The ground-state spin of Fe₈Mn₄ as a square cupola

Sites 1…8 are Fe³⁺ (s = 5/2); sites 9, 10, 11, 12 are Mn²⁺ (s = 5/2). H = Σ J Sᵢ·Sⱼ over 20 bonds (model values, cm⁻¹):
J = 20 on 1–9, 2–9, 3–10, 4–10, 5–11, 6–11, 7–12, 8–12
J = 10 on 1–2, 1–8, 2–3, 3–4, 4–5, 5–6, 6–7, 7–8
J = 4 on 9–10, 9–12, 10–11, 11–12
Without diagonalizing, which total spin from 0 to 30 has the least energy E(S)? M is the total Sᶻ.

Bounds are rounded outwards (lower ones down, upper ones up). Differences and the percentage come from the printed bounds.

Lieb–Mattis fails on the loop 1–2–9–1, with its 3 antiferromagnetic bonds. A best collinear state turns 3, 4, 7, 8, 9, 11 down and frustrates 1–2, 3–4, 5–6, 7–8, for an energy −1600 + 2×250 = −1100 and |M| = 0.

S(A) sums the spins on the sites A, and a ⊗ b → c gives the sizes of two spins and of their sum. In a coupled state Sᵢ acts as gᵢS(A) (projection theorem), with g = 1 at first. Joining A to B adds the energy K times the product S(A)·S(B), where K = Σ J gᵢgⱼ over the bonds between them:
  Align S(1,12) to 5: g = 1/2.
  Align S(3,9) to 5: g = 1/2.
  Align S(5,10) to 5: g = 1/2.
  Align S(7,11) to 5: g = 1/2.
  S₆ with S(7,11), 5/2 ⊗ 5 → 5/2: product (8.75 − 8.75 − 30)/2 = −15, K = 10×(1/2) + 20×(1/2) = 15, energy −225; g scales by (8.75 − 15)/8.75 = −5/7 and 12/7.
  S(1,12) with S₈, 5 ⊗ 5/2 → 5/2: product (8.75 − 30 − 8.75)/2 = −15, K = 10×(1/2) + 20×(1/2) = 15, energy −225; g scales by (30 − 15)/8.75 = 12/7 and −5/7.
  S₂ with S(3,9), 5/2 ⊗ 5 → 5/2: product (8.75 − 8.75 − 30)/2 = −15, K = 10×(1/2) + 20×(1/2) = 15, energy −225; g scales by (8.75 − 15)/8.75 = −5/7 and 12/7.
  S(2,3,9) with S(6,7,11), 5/2 ⊗ 5/2 → 5: product (30 − 8.75 − 8.75)/2 = 6.25, K = 0, energy 0; g scales by 1/2 and 1/2.
  S₄ with S(5,10), 5/2 ⊗ 5 → 5/2: product (8.75 − 8.75 − 30)/2 = −15, K = 10×(1/2) + 20×(1/2) = 15, energy −225; g scales by (8.75 − 15)/8.75 = −5/7 and 12/7.
  S(1,8,12) with S(4,5,10), 5/2 ⊗ 5/2 → 5: product (30 − 8.75 − 8.75)/2 = 6.25, K = 0, energy 0; g scales by 1/2 and 1/2.
  S(1,4,5,8,10,12) with S(2,3,6,7,9,11), 5 ⊗ 5 → 0: product (0 − 30 − 30)/2 = −30, K = 4×10×(−5/14)×(3/7) + 4×20×(3/7)×(3/7) + 4×4×(3/7)×(3/7) = 564/49, energy −16920/49.
So min E ≤ −4×225 − 16920/49 = −61020/49, with S = 0. A matrix-product state certifies E(0) ≤ −1306.9. Any sector with a lower bound above that is out.

Split H − 61M into solvable pieces, whose minima add up to a lower bound. M′ is a piece's own M:
  6 S₁·S₈ − 18M′ is least at 5/2 ⊗ 5/2 → 2: 6×(−5.75) − 18×2 = −70.5; likewise S₂·S₃, S₄·S₅ and S₆·S₇
  3 S₁·S₉ − 6M′ is least at 5/2 ⊗ 5/2 → 1: 3×(−7.75) − 6×1 = −29.25; likewise S₂·S₉, S₃·S₁₀, S₄·S₁₀, S₅·S₁₁, S₆·S₁₁, S₇·S₁₂ and S₈·S₁₂
  3 S₉·S(1,2) is least at 5/2 ⊗ 5 → 5/2: 3×(−15) = −45; likewise S₁₀·S(3,4), S₁₁·S(5,6) and S₁₂·S(7,8)
  5 S(1,2,9)² − 25M′ is least at spin 3/2: 5×3.75 − 25×(3/2) = −18.75; likewise S(3,4,10)², S(5,6,11)² and S(7,8,12)²
  4 S(1,12)·S(8,9) − 12M′ is least at 5 ⊗ 5 → 2: 4×(−27) − 12×2 = −132; likewise S(2,10)·S(3,9), S(4,11)·S(5,10) and S(6,12)·S(7,11)
Bonds in several pieces get their full J: 6 + 4 = 10 on 1–8; 10 + 4 + 2×3 = 20 on 1–9 (and bonds equivalent by symmetry). The pieces' fields total 25 + 18 + 12 + 6 = 61 on 1…8; 25 + 2×12 + 2×6 = 61 on 9, 10, 11, 12. Subtract the squares' s(s+1) terms, 525. The sum is −4×70.5 − 8×29.25 − 4×45 − 4×18.75 − 4×132 − 525 = −1824, so at M = S, E(S) ≥ −1824 + 61S. That reaches −1306.9 at S ≈ 8.48, and excludes S ≥ 9.

A moment bound minimizes ⟨H⟩ requiring only ⟨O†O⟩ ≥ 0 for spin polynomials O of a given degree (at degree 3, scalars and vectors on connected sites), and that S² acts as S(S+1) in the moments used. Optimality adds two facts about a sector's lowest state: ⟨[H, Sᵢ·Sⱼ×Sₖ]⟩ = 0, and ⟨[O, [H, O]]⟩ ≥ 0 for O = Σ c Sᵢ·Sⱼ. Certified bounds on E(S) (costs are for S = 0), with a dash where one wasn't run:
S | multiplets | degree 1 (12 moments, <0.1 s) ≥ | degree 2 (321, 0.3 s) ≥ | + optimality (321, 0.5 s) ≥ | + degree 3 (1626, 4 s) ≥ | trial ≤
0 | 1,949,156 | −1540.1 | −1314.5 | −1312.3 | −1307.8 | −1306.9
1 | 5,696,691 | −1535.0 | −1309.3 | −1307.2 | −1302.3 | −1300.9
2 | 9,010,561 | −1525.0 | −1298.7 | – | – | –
3 | 1.2×10⁷ | −1510.0 | −1282.5 | – | – | –
4 | 1.3×10⁷ | −1489.8 | −1260.8 | – | – | –
5 | 1.4×10⁷ | −1464.5 | −1233.4 | – | – | –
6 | 1.5×10⁷ | −1434.1 | −1200.2 | – | – | –
7 | 1.4×10⁷ | −1398.3 | −1161.1 | – | – | –
8 | 1.3×10⁷ | −1357.1 | −1116.3 | – | – | –
The spins not listed are already excluded.

Degree 1 removes none; degree 2 removes S = 2 to 8; optimality removes none; degree 3 removes S = 1. E(0) is enclosed to 0.9 cm⁻¹ (0.069% of 1306.9). So the ground state has S = 0, as the collinear state suggests. The lowest level of another spin lies between −1302.3 + 1306.9 = 4.6 and −1300.9 + 1307.8 = 6.9 cm⁻¹ higher.

Uncertified, symmetrized ⟨Sᵢ·Sⱼ⟩ at S = 0 in the last relaxation (trial state in brackets), for one bond of each symmetry class: 4.91 (4.96) on 1–2, −7.48 (−7.48) on 1–8, −7.00 (−7.01) on 1–9, −5.29 (−5.30) on 9–10.